14 particles with the Yukawa repulsion exp(−2r)/r in a periodic 3D cell

14 identical classical particles lie in a periodic cell of volume 14, which is a right prism over a 60° rhombus, with c/a = √(8/3). They and their images interact by v(r) = exp(−2r)/r. Enclose e₀, the least value of the energy per particle e.

Bounds, including those on the frustration, are rounded outwards (lower ones down, upper ones up). Gaps come from the printed bounds.

The edges are 2.147, 2.147, 3.506, and the wave exp(2πik·x) with indices (n₁ n₂ n₃) has k² = q/110.65, where q = 32n₁² + 32n₂² + 9n₃² − 32n₁n₂. Take Ewald's split v = s + w with s = ∫ exp(−τr²) exp(−1/τ) dτ/√(πτ) over τ > π, and let a hat denote the Fourier transform. Then e = b + ½ Σ s(r) + ½ Σ m ŵ(k). The first sum is over a particle's partners and images, averaged over particles, and the second over k ≠ 0, with m = |Σ exp(2πik·x)|²/196. The constant is b = [ŵ(0) − w(0)]/2 = 0.8401218. Both sums are nonnegative, so e₀ ≥ 0.8401.

A Bravais lattice fits if its reciprocal basis has integer indices with determinant ±14. The best found are:
basis | q | first three r (partners) | ½ Σ s | ½ Σ m ŵ | e, at most
(1 0 3) (0 2 0) (2 0 −1) | 113, 128, 137 | 1.048 (4), 1.074 (2), 1.124 (2) | 0.0229262 | 0.0222842 | 0.885333
(1 0 3) (1 2 −2) (2 0 −1) | 113, 132, 137 | 0.99 (2), 1.074 (2), 1.134 (2) | 0.02320 | 0.02212 | 0.88545
(1 2 −1) (1 0 3) (2 0 −1) | 105, 113, 137 | 0.954 (2), 1.074 (2), 1.081 (2) | 0.0270 | 0.0260 | 0.8932
(1 2 −1) (1 0 3) (1 −1 −2) | 105, 113, 132 | 0.954 (2), 1.029 (2), 1.102 (2) | 0.02778 | 0.02648 | 0.8944
The best of 304 numerical descents is lower by 0.000851. A particle's nearest partners average 4 at 1.03–1.04, 2 at 1.13, 2 at 1.19 and 4 at 1.21, and its verified energy gives e₀ ≤ 0.884482.

Following Delsarte and Yudin, move a function g(x) = Σ g_k cos(2πk·x)/14 from the first sum to the second. Both stay nonnegative if g lies below s summed over images and g_k ≥ −ŵ(k), and the bound rises by [g₀ − g(0)]/2. Linear programs find g, and Taylor bounds on boxes prove the inequality. Gaps are relative to the 0.0444 between b and the upper bound. Unused waves have g_k = 0, so their ½ Σ m ŵ is dropped, which is listed for the best trial on the same scale. The relaxed (dual) optimum can give an unused wave an impossible m ≤ −0.002, and the first with k² < 5.5 is named.
q up to | waves | lower bound | gap | dropped | violated | seconds
36 | 10 | 0.8433 | 93% | 49% | m(1 1 1) = −0.29 | 0.2
81 | 36 | 0.8586 | 58% | 49% | m(2 1 1) = −0.21 | 0.2
132 | 84 | 0.8655 | 43% | 21% | m(2 2 3) = −0.13 | 0.3
260 | 232 | 0.87958 | 11% | under 0.1% | m(2 2 4) = −0.20 | 0.4
393 | 390 | 0.88024 | 9.6% | under 0.1% | m(4 2 2) = −0.10 | 0.8
537 | 626 | 0.880253 | 9.5% | under 0.1% | m(4 4 3) = −0.13 | 1.0
So 0.880253 ≤ e₀ ≤ 0.884482.

Some waves of the best certificate, with m averaged over those related by symmetry (uncertified; 0 means zero within the solvers' tolerance):
indices | number | q | k | ŵ | ŵ + g_k | m, relaxed | m, trial
(0 0 1) | 2 | 9 | 0.285 | 0.982 | 1.00 | 0 | 0
(1 1 0) | 6 | 32 | 0.538 | 0.239 | 0.235 | 0 | 0
(0 0 2) | 2 | 36 | 0.570 | 0.195 | 0.187 | 0 | 0
(1 1 1) | 12 | 41 | 0.609 | 0.153 | 0.144 | 0 | 0
(1 1 2) | 12 | 68 | 0.784 | 0.0469 | 0.0334 | 0 | 0
(0 0 3) | 2 | 81 | 0.856 | 0.0279 | 0.0148 | 0 | 0
(2 1 0) | 6 | 96 | 0.931 | 0.0157 | 0.00537 | 0 | 0.016
(2 1 1) | 12 | 105 | 0.974 | 0.0112 | 0.0030 | 0 | 0
(1 1 3) | 12 | 113 | 1.011 | 0.00834 | 0 | 0.035 | 0.13
(2 2 0) | 6 | 128 | 1.076 | 0.00486 | 0 | 0.086 | 0
(2 1 2) | 12 | 132 | 1.092 | 0.00422 | 0 | 0.32 | 0.20
(2 2 1) | 12 | 137 | 1.113 | 0.00354 | 0 | 0.18 | 0.32
(0 0 4) | 2 | 144 | 1.141 | 0.00277 | 0 | 0.69 | 0
(2 2 2) | 12 | 164 | 1.217 | 0.00139 | 0 | 0.24 | 0.17
(1 1 4) | 12 | 176 | 1.261 | 0.000925 | 0 | 0.073 | 0.20
(2 1 3) | 12 | 177 | 1.265 | 0.000894 | 0 | 0.083 | 0
(1 1 6) | 12 | 356 | 1.794 | 2.84×10⁻⁶ | 0.00036 | 0 | 0.17
Over all waves, and from unrounded values, the trial's ½ Σ (ŵ + g_k) m is 27% of the gap, with 8% from (1 1 6), and its pairs' s − g is the rest.

The infinite fcc crystal has e = 0.880170. This cell provably frustrates it, by between 8.3×10⁻⁵ and 0.0044 per particle.